Three bosons in a double well, in one dimension

Three bosons (ħ = m = 1) move in the continuum on the whole line, in the potential v(x) = −4 exp(−(x + 1.25)²) − 4.5 exp(−(x − 1.25)²). They have the Gaussian repulsion w(r) = 4 exp(−4r²). E is the lowest level, and E′ the second level.

Bounds, including those on v, orbital energies and Onsager's cost, are rounded outwards (lower ones down, upper ones up). Gaps come from the printed numbers.

Cutting the line at ±7 with Neumann conditions can only lower E, and v ≥ −0.001 outside. With one, two or three particles out there, their repulsion dropped and the rest bounded as below, the energy is at least −6.085 − 0.001 = −6.086, −3.258 − 2 × 0.001 = −3.260 or −3 × 0.001 = −0.003. So a lower bound for |x| < 7 holds on the whole line, up to −6.086.

Inside the cuts, orbitals 1 to 7 have energies of at least −3.258, −2.819, −1.322, −0.577, 0.018, 0.061, 0.237. Dropping w gives E ≥ −3 × 3.258 = −9.774.

Onsager: w is positive definite, so the three particles with countercharges 0.5 and 0.7 at −1.25 and 1.25 have energy ≥ 0, self-terms included. In place of their repulsion, v gains 0.5w(|x + 1.25|) + 0.7w(|x − 1.25|), at a cost of ½(3 + 0.5² + 0.7²)w(0) + 0.35w(2.5) ≤ 7.481. The new levels inside the cuts give E ≥ −3 × 2.011 − 7.481 = −13.514, worse than dropping w.

A preliminary trial state gives E ≤ −7.9. Bazley's inequality w ≥ P[P(w + c)⁻¹P]⁻¹P − c holds for any projection P and shift c > 0. If P keeps the orbital products with energy under the cutoff −7.9 + 3c, all others stay at or above −7.9, and a finite matrix gives the bound. Projected singly, the pairs in the orbitals (1,1,1), even or odd under exchange, would trade means for harmonic means:
pair | number | ⟨w⟩ | 1/⟨1/(w + 0.02)⟩ − 0.02
(1,1) even | 3 | 1.655 | 0.082
First order is about −9.774 + 3 × 1.655 ≈ −4.809. The cutoff −7.84 keeps four states and gives −9.415. The best trial state's main configurations in the first eight orbitals have these uncertified weights.
orbitals | energy | in that matrix's lowest state | in the best trial state (hard-wall orbitals)
(1,1,2) | −2 × 3.258 − 2.819 = −9.335 | 0.1105 | 0.7464
(1,1,1) | −3 × 3.258 = −9.774 | 0.8882 | 0.1438
(1,2,5) | −3.258 − 2.819 + 0.018 = −6.059 | left out | 0.0115
(2,2,2) | −3 × 2.819 = −8.457 | under 0.0001 | 0.0107
(1,2,7) | −3.258 − 2.819 + 0.237 = −5.840 | left out | 0.0106
(1,2,2) | −3.258 − 2 × 2.819 = −8.896 | 0.0013 | 0.0084
(1,3,3) | −3.258 − 2 × 1.322 = −5.902 | left out | 0.0082
all others | – | under 0.0005 | 0.0604

Rayleigh–Ritz with walls at ±7 gives upper bounds, and gaps are relative to w's effect, 1.82.
c | cutoff | Neumann states | lower | upper | gap | time
0.02 | −7.84 | 4 | −9.42 | −7.56 | 102% | 30 ms
0.5 | −6.4 | 11 | −8.57 | −7.60 | 53% | 30 ms
1 | −4.9 | 28 | −8.28 | −7.79 | 27% | 30 ms
2 | −1.9 | 111 | −8.07 | −7.92 | 8.2% | 50 ms
3 | 1.1 | 307 | −8.004 | −7.943 | 3.4% | 80 ms
5 | 7.1 | 945 | −7.970 | −7.956 | 0.77% | 0.41 s
So −7.970 ≤ E ≤ −7.956. The trial state has ⟨Σw⟩ ≈ 1.06 and largest natural occupations 2.373, 0.530, 0.064, 0.022, with 1.27 and 1.73 particles nearest to x = −1.25 and 1.25.

The same method encloses the other state.
state | bound without w (inside the cuts) | main orbitals and weight | lower | upper | minus E
second level | −9.335 | (1,2,2), 78% | −7.320 | −7.304 | [0.636, 0.666]

Other repulsions give:
w | E | E′ − E
0.4 exp(−4r²) | [−9.3552, −9.3512] | [0.3034, 0.3117]
exp(−4r²) | [−9.009, −8.996] | [0.501, 0.533]
2 exp(−4r²) | [−8.614, −8.581] | [0.553, 0.622]
6 exp(−4r²) | [−7.558, −7.495] | [0.625, 0.757]